Lower bounds from smaller clusters, for a biexciton with hole masses 5 and 1 and electron masses 5 and 2 in a plane

Four point charges move in a continuous plane, with H = Σ pᵢ²/2mᵢ + Σᵢ<ⱼ qᵢqⱼ/rᵢⱼ and ħ = 1. Particles 1 to 4 have charges +1, −1, −1, +1 and masses 5, 5, 2, 1. E is the bottom of the spectrum, at zero total momentum. Labels such as 12 name groups of particles. Bound E by splitting H.

Bounds are rounded outwards (lower ones down, upper ones up). Gaps, and percentages of them, come from the printed numbers.

If H is split into pieces, E is at least the sum of their ground energies. An attraction −g/r with kinetic energy νk²/2, where the momentum k is conjugate to the separation, has the ground energy −2g²/ν. An isolated pair has ν = 1/mᵢ + 1/mⱼ:
attracting pairs | g | ν | energy alone
12 | 1 | 0.4 | −5
13 | 1 | 0.7 | −20/7
24 | 1 | 1.2 | −5/3
34 | 1 | 1.5 | −4/3

Drop the repulsions (14, 23) and divide each particle's kinetic energy equally among its attractions. Rounded down, the pairs get ν₁₂ = 0.2; ν₁₃ = 0.35; ν₂₄ = 0.6; ν₃₄ = 0.75, so E ≥ −2[1/0.2 + 1/0.35 + 1/0.6 + 1/0.75] ≥ −21.715. Better, particle 1 gives all to 12; 2 gives all to 12; 3 gives all to 13; 4 gives 0.5 to 24 and 0.5 to 34. Then ν₁₂ = 0.4; ν₁₃ = ν₂₄ = ν₃₄ = 0.5, and E ≥ −2[1/0.4 + 3 × 1/0.5] = −17.000.

At zero total momentum p₁ can be eliminated, and any combination Σcₙpₙ with cⱼ − cᵢ = 1 (and c₁ = 0) is conjugate to the separation of i and j. A semidefinite program picks
k₁₂ = p₂ + 0.354p₃ + 0.568p₄, ν₁₂ = 0.375
k₁₃ = 0.156p₂ + p₃ + 0.375p₄, ν₁₃ = 0.566
k₂₄ = −0.108p₂ + 0.124p₃ + 0.892p₄, ν₂₄ = 0.752
k₃₄ = 0.045p₂ − 0.301p₃ + 0.699p₄, ν₃₄ = 0.816
To three decimals, Σνk² is 0.399p₂² + 0.698p₃² + 1.198p₄² + 0.4p₂·p₃ + 0.399p₂·p₄ + 0.398p₃·p₄, and twice the kinetic energy is 0.4p₂² + 0.7p₃² + 1.2p₄² + 0.4p₂·p₃ + 0.4p₂·p₄ + 0.4p₃·p₄. Unrounded, the latter minus the former is positive semidefinite. So E ≥ −2[1/0.375 + 1/0.566 + 1/0.752 + 1/0.816] ≥ −13.978.

A triple can also keep part of a repulsion. Each takes a positive part of the kinetic form, which fixes its three ν (rounded here, with their shares of the isolated values; the rest of each is spent in triples that lack that pair). Its energy is at least inf (hφ)/φ for its Hamiltonian h and any φ > 0 (Barta). Here log φ is a polynomial of 255 terms in compactified distances, and Bernstein expansions verify the infimum. With optimized shares:
123: potential −0.57/r₁₂ − 0.82/r₁₃ + 0.87/r₂₃, with ν₁₂ = 0.2247 (56%), ν₁₃ = 0.4575 (65%), ν₂₃ = 0.2314 (33%). Its pair 13 alone would have −2.939, and the triple is above −3.0083.
124: potential −0.43/r₁₂ − 0.81/r₂₄ + 0.76/r₁₄, with ν₁₂ = 0.1736 (43%), ν₂₄ = 0.5808 (48%), ν₁₄ = 0.2836 (24%). Its pair 24 alone would have −2.259, and the triple is above −2.3007.
134: potential −0.18/r₁₃ − 0.57/r₃₄ + 0.24/r₁₄, with ν₁₃ = 0.1910 (27%), ν₃₄ = 0.6993 (47%), ν₁₄ = 0.1899 (16%). Its pair 34 alone would have −0.9292, and the triple is above −0.9489.
234: potential −0.19/r₂₄ − 0.43/r₃₄ + 0.13/r₂₃, with ν₂₄ = 0.3955 (33%), ν₃₄ = 0.5977 (40%), ν₂₃ = 0.0384 (5.5%). Its pair 34 alone would have −0.6187, and the triple is above −0.8094, by a smaller φ of 71 terms.
So E ≥ −3.0083 − 2.3007 − 0.9489 − 0.8094 ≥ −7.068.

From above, 200 correlated Gaussians give E ≤ −6.391, in ball arithmetic. Relative to that energy:
pieces | E ≥ | gap | seconds
pairs, equal shares | −21.715 | 240% | –
pairs, tuned shares | −17.000 | 166% | –
pairs, mixed momenta | −13.978 | 119% | 0.03
triples | −7.068 | 11% | 260
Thus −7.068 ≤ E ≤ −6.391, from the row for triples. Triples close 91% of the gap that pairs leave.

The rest is uncertified. The triples' own trial energies add up to −6.898, so up to about 25% of their gap comes from bounding them, and the rest from the splitting. With the repulsions dropped, the best triples would give about −13.5. In the Gaussian state the repulsion is 1.32 (14) and 1.47 (23), or 37% of the pairs' gap of 7.587. Each triple's mean in that state exceeds its bound. The last column is the loss, relative to |E|, of the best splitting without that triple and its copies.
triple | mean | excess, over all copies | loss without it
123 | −2.8369 | 0.1714 | 29%
124 | −2.0686 | 0.2321 | 16%
134 | −0.8321 | 0.1168 | 4.4%
234 | −0.6542 | 0.1552 | 2.6%

The relaxations' optimal ⟨1/r⟩, beside the Gaussian state's:
pairs | coupling | pairs' optimum | triples' optimum | Gaussians
12 | −1 | 10.7 | 8.5 | 9.60
13 | −1 | 7.07 | 3.2 | 1.85
14 | +1 | dropped | 1.6 | 1.32
23 | +1 | dropped | 1.8 | 1.47
24 | −1 | 5.32 | 2.5 | 1.47
34 | −1 | 4.90 | 2.9 | 2.64